The equation of state of the t–J model on the frustrated diamond chain

Spin-½ electrons move on an infinite one-dimensional lattice with sites A, B and C in each cell, and the operators c are projected so that no site is doubly occupied. Each cell's bonds, with the far end's cell offset in brackets, are of two types:
  α (sides): A–B, A–C, B–A(1), C–A(1), with t = 1
  β (short diagonals): B–C, with t = −1
Coordination numbers are 4 for A, and 3 for B and C.

  H = Σ_bonds [−t T_ij + J(S_i·S_j − (1/4) n_i n_j)],

with T_ij = Σ_σ (c†_iσ c_jσ + h.c.), n_i = n_i↑ + n_i↓ and S_i the spin at i. Here J = 0.5. Let e(n) be the ground-state energy per site at n electrons per site. What do bounds on it prove about the chemical potential, the charge gap at n = 2/3 and phase separation?

Bounds are rounded outwards (lower ones down, upper ones up), the lines' intercepts down and trial values Φ up. Percentages come from the printed numbers.

Lower bounds come from Anderson's argument. In a symmetry-averaged state equivalent terms have equal means, so one cell of H − μ Σ n_i has the same mean as any cluster operator h with the same total coefficient for each type of term. That mean is at least the lowest level of h over all particle numbers. The equivalent sites are B ~ C. The coefficients are optimized on the sites A0 B0 C0 A1 B1, and then on A0 B0 C0 A1 B1 C1 A2 B2 C2 A3, there with T_ij and S_i·S_j allowed on further pairs, in 4 s a point. Sites are named by position, so B1 is site B of cell 1. Upper bounds are from matrix-product states of bond dimension up to 56. The gap between the two is given relative to the energy that the upper bound gains over uncorrelated sites, filled at random.

At n = 2/3, with sites numbered from 1 as listed, the coefficients on five sites, at μ = −0.07, round to
  h = −1.46(T_12 + T_13)/2 − 2.29(T_24 + T_34)/2 − 0.25 T_45 + T_23 + 0.58(S_1·S_2 + S_1·S_3)/2 + 1.35(S_2·S_4 + S_3·S_4)/2 + 0.07 S_4·S_5 + 0.5 S_2·S_3 + 0.52(n_1 n_2 + n_1 n_3)/2 − 0.83(n_2 n_4 + n_3 n_4)/2 − 0.19 n_4 n_5 − 0.125 n_2 n_3 − 0.52 n_1 + 0.59 n_4 + 0.13(n_2 + n_3)/2 + 0.01 n_5.
With 0, 1, 2, … electrons the lowest levels are about 0.00, −1.43, −2.46, −2.548, −2.545, −1.26. The proved minimum gives e ≥ [−2.5482 − 0.07 × 2]/3 ≥ −0.8961. A separate certificate, not shown, has less rounded coefficients, and its own minimum over all particle numbers gives −0.8957.

The table's other lower bounds, including all those on 10 sites, come from separate certificates that are not shown. Unless stated otherwise, what follows uses the better lower bound in each row. Each certificate holds at every density, as a line of slope μ below e(n).
n | lower bound, 5 sites | lower bound, 10 sites | upper bound | uncorrelated sites | gap | the better bound's line
1/9 | −0.2637 | −0.2589 | −0.2523 | −0.0026 | 2.6% | −0.0262 − 2.095n
1/6 | −0.3954 | −0.3730 | −0.3615 | −0.0058 | 3.2% | −0.0379 − 2.011n
1/3 | −0.6738 | −0.6126 | −0.5974 | −0.0231 | 2.6% | −0.2906 − 0.966n
1/2 | −0.8268 | −0.7510 | −0.7429 | −0.0521 | 1.2% | −0.387 − 0.728n
2/3 | −0.8957 | −0.8449 | −0.8309 | −0.0926 | 1.9% | −0.7609 − 0.126n
7/9 | −0.8450 | −0.7853 | −0.7717 | −0.1260 | 2.1% | −1.5989 + 1.046n
5/6 | −0.7611 | −0.7180 | −0.7073 | −0.1447 | 1.9% | −1.8822 + 1.397n
Exactly, e(0) = 0.

Since e is convex, its slopes on either side of n lie between those of any chords to a lower and a higher density. The best chords give:
  n = 1/9: μ ≥ (−0.2589 − 0)/(1/9) ≥ −2.34 and μ ≤ (−0.3615 + 0.2589)/(1/18) ≤ −1.84
  n = 1/6: μ ≥ (−0.3730 + 0.2523)/(1/18) ≥ −2.18 and μ ≤ (−0.5974 + 0.3730)/(1/6) ≤ −1.34
  n = 1/3: μ ≥ (−0.6126 + 0.3615)/(1/6) ≥ −1.51 and μ ≤ (−0.7429 + 0.6126)/(1/6) ≤ −0.78
  n = 1/2: μ ≥ (−0.7510 + 0.5974)/(1/6) ≥ −0.93 and μ ≤ (−0.8309 + 0.7510)/(1/6) ≤ −0.47
  n = 2/3: μ ≥ (−0.8449 + 0.7429)/(1/6) ≥ −0.62 and μ ≤ (−0.7717 + 0.8449)/(1/9) ≤ 0.66
  n = 7/9: μ ≥ (−0.7853 + 0.8309)/(1/9) ≥ 0.41 and μ ≤ (−0.7073 + 0.7853)/(1/18) ≤ 1.41
  n = 5/6: μ ≥ (−0.7180 + 0.7717)/(1/18) ≥ 0.96
The charge gap at n = 2/3, the jump of the slope, is at most 0.66 + 0.62 = 1.28. Chords cannot show that it is positive.

If two densities coexist, e is linear between them. That rules out these pairs, and any that enclose them:
  0 and 1/6: mixed with weights 1/3 and 2/3, they have energy at least −0.2487, but e(1/9) ≤ −0.2523;
  1/9 and 1/3: mixed with weights 3/4 and 1/4, they have energy at least −0.3474, but e(1/6) ≤ −0.3615;
  1/6 and 1/2: mixed with weights 1/2 and 1/2, they have energy at least −0.5620, but e(1/3) ≤ −0.5974;
  1/3 and 2/3: mixed with weights 1/2 and 1/2, they have energy at least −0.7288, but e(1/2) ≤ −0.7429;
  1/2 and 7/9: mixed with weights 2/5 and 3/5, they have energy at least −0.7716, but e(2/3) ≤ −0.8309;
  2/3 and 5/6: mixed with weights 1/3 and 2/3, they have energy at least −0.7603, but e(7/9) ≤ −0.7717.

At a given μ the density minimizes e − μn. A line a + sn and a trial value Φ of e − μn then require a + (s − μ)n ≤ Φ.
  At μ = −1.4 the state with n = 1/3 reaches −0.1307, so n ≥ (−0.1307 + 0.0379)/(−2.011 + 1.4) ≥ 0.15 and n ≤ (−0.1307 + 0.2906)/(−0.966 + 1.4) ≤ 0.37.
  At μ = −0.7 the state with n = 1/2 reaches −0.3929, so n ≥ (−0.3929 + 0.2906)/(−0.966 + 0.7) ≥ 0.38 and n ≤ (−0.3929 + 0.7609)/(−0.126 + 0.7) ≤ 0.65.
  At μ = 0 the state with n = 2/3 reaches −0.8309, so n ≥ (−0.8309 + 0.3870)/(−0.728) ≥ 0.60 and n ≤ (−0.8309 + 1.5989)/1.046 ≤ 0.74.
  At μ = 0.7 the state with n = 7/9 reaches −1.3161, so n ≥ (−1.3161 + 0.7609)/(−0.126 − 0.7) ≥ 0.67 and n ≤ (−1.3161 + 1.8822)/(1.397 − 0.7) ≤ 0.82.